Bottom of the lowest band, from local energies, in a rectangular lattice with plane group p2mm

A particle in the infinite continuum has H = −∇² + V, where

V = C₁ + C₂ + 0.6 C₃
C₁ = cos y
C₂ = cos x
C₃ = cos x cos y

The coordinates are the phases bᵢ·r of the cell's reciprocal basis, so ∇² = ∂x² + 0.5∂y², with energies in units of ħ²b₁²/2m. Reciprocal vectors G = (h, j) have integer entries, and |G|² = h² + 0.5j². Bound the least energy E₀, which is measured from V's mean.

Bounds are rounded outwards (lower ones down, upper ones up). Percentages come from the printed numbers.

Term by term V ≥ −(1×1 + 1×1 + 0.6×1) = −2.6, and subdividing the cell proves V ≥ v = −1.41. To improve on E₀ ≥ −1.41, write H = (∇ + ∇S)†·(∇ + ∇S) + ε, with S real and periodic. Here ε = V + ∇²S − |∇S|² is the local energy of exp(−S). The first term is nonnegative and annihilates exp(−S), so min ε ≤ E₀ ≤ max ε (Barta).

Build S from C₁, C₂ and C₃. Each symmetrized wave C below has −∇²C = tC, so its coefficient in ∇Cᵢ·∇Cⱼ is that in CᵢCⱼ times (tᵢ + tⱼ − t)/2.

wave | t | size at most
C₁ | 0.5 | 1
C₂ | 1 | 1
C₃ | 1.5 | 1
C₄ = cos 2y | 2 | 1
C₅ = cos x cos 2y | 3 | 1
C₆ = cos 2x | 4 | 1
C₇ = cos 2x cos y | 4.5 | 1
C₈ = cos 2x cos 2y | 6 | 1

C₁² = 1/2 + (1/2) C₄, so |∇C₁|² = 1/4 − (1/4) C₄
C₁C₂ = C₃, so ∇C₁·∇C₂ = 0
C₁C₃ = (1/2) C₂ + (1/2) C₅, so ∇C₁·∇C₃ = (1/4) C₂ − (1/4) C₅
C₂² = 1/2 + (1/2) C₆, so |∇C₂|² = 1/2 − (1/2) C₆
C₂C₃ = (1/2) C₁ + (1/2) C₇, so ∇C₂·∇C₃ = (1/2) C₁ − (1/2) C₇
C₃² = 1/4 + (1/4) C₄ + (1/4) C₆ + (1/4) C₈, so |∇C₃|² = 3/8 + (1/8) C₄ − (1/8) C₆ − (3/8) C₈

For S = s₁C₁ + s₂C₂ + s₃C₃, ε has mean −0.25 s₁² − 0.5 s₂² − 0.375 s₃², and its terms include C₁ times 1 − 0.5 s₁ − s₂s₃, C₂ times 1 − s₂ − 0.5 s₁s₃ and C₃ times 0.6 − 1.5 s₃.

The coefficients 2, 1 and 0.4 would make ∇²S cancel V. Tuned for a term-by-term estimate, S = 0.5 C₁ + 0.5 C₂ + 0.4 C₃ gives
ε = −0.2475 + 0.55 C₁ + 0.4 C₂ + 0.0425 C₄ + 0.1 C₅ + 0.145 C₆ + 0.2 C₇ + 0.06 C₈.
The waves add up to at most 1.4975 in size, so E₀ ≥ −1.745, which is no better than v.

Tuned for the true minimum, S = 0.82 C₁ + 0.58 C₂ + 0.25 C₃ gives
ε = −0.3597375 + 0.445 C₁ + 0.3175 C₂ + 0.225 C₃ + 0.1602875 C₄ + 0.1025 C₅ + 0.1760125 C₆ + 0.145 C₇ + 0.0234375 C₈.
At (π, π), ε ≈ −0.785, and subdivision proves −0.791 ≤ ε ≤ 1.24 everywhere.

Since min ε is concave in S, it can be maximized numerically, and then proved by subdivision. The listed waves join S in order of their terms' sizes in the last ε above. The shortfall is measured from the upper end of −0.684904 ≤ E₀ ≤ −0.684903, which Ritz's method and a Schur complement give in 508 fully symmetric functions (the ground state is positive, so it has that symmetry).

waves in S | rounded coefficients of C₁, C₂, C₃ | E₀ ≥ | relative shortfall | time
C₁, C₂ and C₃ | 0.82, 0.58, 0.25 | −0.791 | 15% | 27 ms
+ C₄, C₆ | 0.96, 0.61, 0.17 | −0.716 | 4.5% | 50 ms
+ C₅, C₇, C₈ | 0.97, 0.61, 0.16 | −0.714 | 4.2% | 64 ms
+ 8 more from the previous row's ε | 1.1, 0.69, 0.23 | −0.6913 | 0.93% | 0.2 s
+ 16 more from the previous row's ε | 1.2, 0.71, 0.26 | −0.68561 | 0.10% | 1.3 s

The dual of the first row minimizes the energy over densities subject only to the uncertainty relation ⟨−∇²⟩ ≥ (1/16) ⟨C₁⟩²/⟨1/4 − (1/4) C₄⟩ and those for other mixtures of C₁, C₂ and C₃. These means are uncertified:

mean of | relaxed density | ground state
C₁ | −0.70 | −0.68
C₂ | −0.56 | −0.46
C₃ | 0.39 | 0.29
−∇² | 0.23 | 0.28

Second-order perturbation theory gives −1²×(1/2)/0.5 − 1²×(1/2)/1 − 0.6²×(1/4)/1.5 ≈ −1.560, which is provably too low, by about 128% of |E₀|.